Quantum Max Cut on a centred cube, with weights

On 9 qubits, hᵢⱼ = (1 − SWAPᵢⱼ)/2 projects on a singlet. Bound the top eigenvalue λ of Σ w hᵢⱼ over the 20 edges:
w = 3 on 1–9, 2–9, 3–9, 4–9, 5–9, 6–9, 7–9, 8–9
w = 1 on 1–2, 1–4, 1–6, 2–3, 2–7, 3–4, 3–8, 4–5, 5–6, 5–8, 6–7, 7–8

Bounds are rounded outwards (lower ones down, upper ones up). Percentages come from the printed bounds, and the share of λ that the matching achieves is rounded down.

Any state's score bounds λ from below. A maximum cut, {1,8,9} | {2…7}, misses 1–9, 2–3, 2–7, 3–4, 4–5, 5–6, 6–7, 8–9, and scores 24/2 as a product state. Singlets on the matching 1–2, 3–8, 5–9, 6–7 leave 1/4 on the other edges, and score 6 + 30/4 = 13.5.

From above, a star of d edges has Σh ≤ (d+1)/2, so the positive parts of 2⟨h⟩ − 1 form a fractional matching. Its dual, yᵢ + yⱼ ≥ w with y = 5/2 on {9} and 1/2 on {1…8}, gives λ ≤ (36 + 6.5)/2 = 21.25.

Squares of Hermitian operators are nonnegative, and expand by h² = h and {hᵢⱼ, hᵢₖ} = (hᵢⱼ + hᵢₖ − hⱼₖ)/2. Images are under the 48 symmetries generated by (1 2)(3 4)(5 8)(6 7), (1 2)(3 6)(4 7)(5 8) and (1 4 3 2)(5 8 7 6).
  (7 − 3(h₁₂ + h₁₄ + h₁₆) − 4h₁₉)² = 49 − 18(h₁₂ + h₁₄ + h₁₆) − 22h₁₉ − 4.5(h₂₄ + h₂₆ + h₄₆) − 6(h₂₉ + h₄₉ + h₆₉), weight 1, 8 images
  (7 − 2(h₁₉ + h₂₉ + h₃₉ + h₄₉ + h₅₉ + h₆₉ + h₇₉ + h₈₉))² ≤ 49 − 10(h₁₉ + h₂₉ + h₃₉ + h₄₉ + h₅₉ + h₆₉ + h₇₉ + h₈₉) − 2(h₁₂ + h₁₄ + h₁₆ + h₂₃ + h₂₇ + h₃₄ + h₃₈ + h₄₅ + h₅₆ + h₅₈ + h₆₇ + h₇₈) (non-edges dropped), weight 17
The weighted sum is ≥ 0, with constant 8×49 + 17×49 = 1225. Dropping non-edges, each coefficient of −h should reach 70w:
  12 edges like 1–2: 2×18 + 17×2 = 70
  8 edges like 1–9: 22 + 3×6 + 17×10 = 210
So λ ≤ 1225/70 = 17.5.

Diagonalization certifies 15.99999 ≤ λ ≤ 16.00001. Measured from the lower end, the stars are 33% off and these squares 9.4%. At level k of a hierarchy, a semidefinite program finds the best sum of squares of degree-k polynomials in Paulis or swaps:
  Pauli level 1 (4 moments): λ ≤ 22.5001, 41% off
  swap level 1 (22 moments): λ ≤ 16.1468, 0.92% off
  Pauli level 2 (22 moments): λ ≤ 16.1207, 0.75% off
  swap level 1 plus products of two edges (67 moments, 0.2 s): λ ≤ 16.00001, <0.001% off

Uncertified ⟨h⟩ at swap level 1 (in brackets, the top eigenstate), for one edge of each symmetry class: 0.54 (0.58) on 1–2, 0.40 (0.38) on 1–9.

Total spin 9/2 scores 0. For each lower total spin S, the top eigenvalue, and its bound from swap level 1 with ⟨hS²⟩ = S(S+1)⟨h⟩ imposed:
  S = 7/2, irrep [8,1], dimension 9 − 1 = 8: 13.5; bound 13.501
  S = 5/2, irrep [7,2], dimension 36 − 9 = 27: 15; bound 15.001
  S = 3/2, irrep [6,3], dimension 84 − 36 = 48: x/2 ≈ 15.914, where x² − 58x + 833 = 0; bound 15.977
  S = 1/2, irrep [5,4], dimension 126 − 84 = 42: 16; bound 16.082
Only S = 1/2 has a bound reaching λ.

By the printed squares alone, the matching achieves 13.5/17.5 ≥ 77.1% of λ.